Lower bounds from spin-reflection positivity for 2,7-naphthoquinodimethane in the Pariser–Parr–Pople model

The molecule is C₁₂H₁₀, with the SMILES [CH2]c1ccc2ccc([CH2])cc2c1. Its 12 carbons, numbered in that order, have one π orbital each, and the 13 bonds are 1–2–…–9, 10–11–12, 2–12, 5–11 and 8–10. The Hamiltonian is H = −t Σ hᵢⱼ + U Σ nᵢ↑nᵢ↓ + Σ Vᵢⱼ(nᵢ − 1)(nⱼ − 1), where hᵢⱼ = Σσ (c†ᵢσ cⱼσ + h.c.) hops along a bond. Here t = 2.4 eV and U = 8 eV. The geometry is idealized as flat, with bonds of 1.4 Å, regular rings and radial bonds from the rings. The last sum has each pair of atoms once. At r Å apart, Vᵢⱼ is the screened form U/(2√(1 + 0.6117r²)) rounded to 0.01 eV, which at the shortest distances gives 2.70 eV at 1.40 Å, 1.87 eV at 2.42 Å and 1.66 eV at 2.80 Å.

E(M) is the lowest energy of this finite lattice model with 12 π electrons and Sᶻ = M, that is, with total spin at least M. We certify these energies and the spin gap.

Bounds are rounded outwards (lower ones down, upper ones up), unless marked ≈. Differences and percentages come from the printed numbers, and errors marked < are rounded up.

Atoms 1, 3, 5, 7, 9, 10 and 12 form one sublattice, against five in the other, and we start from half the difference, M = 1. Exchange particles and holes for the down spins, with a sign on one sublattice. A state becomes a 792×792 matrix W, indexed by the occupations a of seven up electrons and b of seven down holes. H acts as L(W) = TW + WT + D∘W, where T is the spinless hopping, ∘ multiplies entries, and D(a, b) = ½Σᵢⱼ Vᵢⱼ(aᵢ − bᵢ)(aⱼ − bⱼ) with Vᵢᵢ = 8 eV. Moving one electron from atom 1 to 2 costs D = 8 − 2.7 = 5.3 eV. The matrix V has no eigenvalue below 4.57 eV, so the cross term −a·Vb is minus a Gram matrix.

Replacing a Hermitian W by |W| can't raise that term and changes no other, so some lowest state has W₀ ⪰ 0 (Lieb). If W ≻ 0 and L(W) ⪰ eW, then E(1) tr(W₀W) = tr(W₀L(W)) ≥ e tr(W₀W). This matrix form of Barta's bound needs only 792×792 factorizations for 627,264 amplitudes. The Hückel levels are ±5.660, ±4.435, ±3.394, ±2.878, ±1.837 and 0 (twice) eV. W = 1 has L(W) = 2T, so the lowest seven give e ≈ 2×(−18.204) = −36.408 eV. The best determinant found gives −21.81329 eV and a converged Lanczos vector −23.54369 eV. Errors below are measured from the latter, as shares of the correlation energy between the two, 1.73040 eV.

The matrix exp(−βT) is a projected spin-density-wave state, and multiplying its entries by exp(−gD), a Jastrow factor, keeps it positive (β and g are in 1/eV). With tr W² = 1 and δ = 10⁻⁷ added to the diagonal, the largest e and the Rayleigh quotient bracket E(1) (a dash is below −100):

β | g = 0 | g = 0.02 | g = 0.05 | g = 0.07 | g = 0.1
0.2 | [−26.2, −19.0] | [−26.6, −18.3] | [−27.4, −17.0] | [−28.0, −16.0] | [−28.8, −14.5]
0.4 | [–, −21.6] | [−64, −21.9] | [−25.1, −21.9] | [−25.1, −21.5] | [−25.9, −20.5]
0.5 | [–, −21.7] | [−93, −22.2] | [−29.0, −22.58] | [−24.7, −22.4] | [−25.3, −21.7]
1 | [–, −21.2] | [–, −22.1] | [−57, −23.02] | [−45, −23.25] | [−39, −23.10]
2 | [–, −20.9] | [–, −21.9] | [–, −22.85] | [−83, −23.15] | [−65, −23.11]
5 | [–, −20.8] | [–, −21.8] | [–, −22.81] | [–, −23.11] | [–, −23.08]

The best lower bound here, at β = 0.5 and g = 0.07, errs by 67%, and the best upper bound, at β = 1 and g = 0.07, by 17%. The latter state's own lower bound is worse than that of W = 1. Lanczos vectors grown from W = 1 needn't be positive, so δ is tuned for their lower bounds.

steps | least eigenvalue of W | δ | E(1) ≥ | error | E(1) ≤ | error
4 | −0.04 | 0.1 | −29.42 | 340% | −18.596 | 286%
8 | −0.01 | 0.1 | −25.81 | 131% | −22.707 | 48%
12 | −0.005 | 0.1 | −29.27 | 331% | −23.448 | 5.5%
16 | −0.001 | 0.01 | −27.22 | 212% | −23.5379 | 0.33%
24 | −6×10⁻⁵ | 3×10⁻⁴ | −23.90 | 21% | −23.54365 | 0.0023%
32 | −6×10⁻⁶ | 3×10⁻⁵ | −23.579 | 2.0% | −23.54369 | <0.0006%

After 85 Lanczos steps, W's eigenvalues begin 0.902, 0.192, 0.163, 0.148 and 0.145. With δ = 10⁻⁹ it proves −23.54370 ≤ E(1) ≤ −23.54369 eV, in 5.1 s. Other sectors go the same way.

M | size of W | free electrons | E(M) ≥ | E(M) ≤ | E(M) − E(M − 1)
0 | 924 | −36.408 | −23.5437 | −23.5436 | –
1 | 792 | −36.408 | −23.5437 | −23.5436 | [−0.0001, 0.0001]
2 | 495 | −32.734 | −21.0850 | −21.0849 | [2.4586, 2.4588]
3 | 220 | −26.978 | −17.3390 | −17.3389 | [3.7459, 3.7461]
4 | 66 | −20.190 | −12.5175 | −12.5174 | [4.8214, 4.8216]
5 | 12 | −11.320 | −6.9105 | −6.9104 | [5.6069, 5.6071]
6 | 1 | 0.000 | 0.0000 | 0.0000 | [6.9104, 6.9105]

So E(1) belongs to a triplet, no state lies more than 0.0001 eV below it, and the lowest state of higher spin is 2.4586 to 2.4588 eV above it, against 3.674 eV for free electrons.